Bottom of the lowest band, from local energies, in a tetragonal lattice with space group P4/nmm

A particle in the infinite continuum has H = −∇² + V, where

V = 2.5 C₁ − 2 C₂
C₁ = cos z
C₂ = sin x sin z + sin y sin z

The coordinates are the phases bᵢ·r of the cell's reciprocal basis, so ∇² = ∂x² + ∂y² + 1.5∂z², with energies in units of ħ²b₁²/2m. Reciprocal vectors G = (h, j, l) have integer entries, and |G|² = h² + j² + 1.5l². Bound the least energy E₀, which is measured from V's mean.

Bounds are rounded outwards (lower ones down, upper ones up). Percentages come from the printed numbers.

Term by term V ≥ −(2.5×1 + 2×2) = −6.5, and subdividing the cell proves V ≥ v = −4.72. To improve on E₀ ≥ −4.72, write H = (∇ + ∇S)†·(∇ + ∇S) + ε, with S real and periodic. Here ε = V + ∇²S − |∇S|² is the local energy of exp(−S). The first term is nonnegative and annihilates exp(−S), so min ε ≤ E₀ ≤ max ε (Barta).

Build S from C₁ and C₂. Each symmetrized wave C below has −∇²C = tC, so its coefficient in ∇Cᵢ·∇Cⱼ is that in CᵢCⱼ times (tᵢ + tⱼ − t)/2.

wave | t | size at most
C₁ | 1.5 | 1
C₂ | 2.5 | 2
C₃ = sin x sin y | 2 | 1
C₄ = cos 2x + cos 2y | 4 | 2
C₅ = cos 2z | 6 | 1
C₆ = sin x sin 2z + sin y sin 2z | 7 | 2
C₇ = sin x sin y cos 2z | 8 | 1
C₈ = cos 2x cos 2z + cos 2y cos 2z | 10 | 2

C₁² = 1/2 + (1/2) C₅, so |∇C₁|² = 3/4 − (3/4) C₅
C₁C₂ = (1/2) C₆, so ∇C₁·∇C₂ = −(3/4) C₆
C₂² = 1/2 + C₃ − (1/4) C₄ − (1/2) C₅ − C₇ + (1/4) C₈, so |∇C₂|² = 5/4 + (3/2) C₃ − (1/8) C₄ + (1/4) C₅ + (3/2) C₇ − (5/8) C₈

For S = s₁C₁ + s₂C₂, ε has mean −0.75 s₁² − 1.25 s₂², and its terms include C₁ times 2.5 − 1.5 s₁ and C₂ times −2 − 2.5 s₂.

The coefficients 5/3 and −0.8 would make ∇²S cancel V. Tuned for a term-by-term estimate, S = 0.22 C₁ − 0.38 C₂ gives
ε = −0.2168 + 2.17 C₁ − 1.05 C₂ − 0.2166 C₃ + 0.01805 C₄ + 0.0002 C₅ − 0.1254 C₆ − 0.2166 C₇ + 0.09025 C₈.
The waves add up to at most 5.171 in size, so E₀ ≥ −5.39, which is no better than v.

Tuned for the true minimum, S = 0.66 C₁ − 0.42 C₂ gives
ε = −0.5472 + 1.51 C₁ − 0.95 C₂ − 0.2646 C₃ + 0.02205 C₄ + 0.2826 C₅ − 0.4158 C₆ − 0.2646 C₇ + 0.11025 C₈.
At (π/2, π/2, π), ε ≈ −2.57, and subdivision proves −2.59 ≤ ε ≤ 2.5 everywhere.

Since min ε is concave in S, it can be maximized numerically, and then proved by subdivision. The listed waves join S in order of their terms' sizes in the last ε above. The shortfall is measured from the upper end of −1.7439 ≤ E₀ ≤ −1.7438, which Ritz's method and a Schur complement give in 786 fully symmetric functions (the ground state is positive, so it has that symmetry).

waves in S | rounded coefficients of C₁, C₂ | E₀ ≥ | relative shortfall | time
C₁ and C₂ | 0.66, −0.42 | −2.58 | 48% | 54 ms
+ C₅, C₆ | 0.87, −0.51 | −2.35 | 35% | 0.1 s
+ C₃, C₄, C₇, C₈ | 0.85, −0.54 | −1.95 | 12% | 2.4 s
+ 8 more from the previous row's ε | 0.96, −0.62 | −1.818 | 4.3% | 0.8 s
+ 16 more from the previous row's ε | 1.0, −0.67 | −1.767 | 1.3% | 1.7 s

The dual of the first row minimizes the energy over densities subject only to the uncertainty relation ⟨−∇²⟩ ≥ (9/16) ⟨C₁⟩²/⟨3/4 − (3/4) C₅⟩ and those for other mixtures of C₁ and C₂. These means are uncertified:

mean of | relaxed density | ground state
C₁ | −0.52 | −0.58
C₂ | 1.0 | 0.6
−∇² | 0.80 | 0.89

Second-order perturbation theory gives −2.5²×(1/2)/1.5 − 2²×(1/2)/2.5 ≈ −2.883, which is provably too low, by about 65% of |E₀|.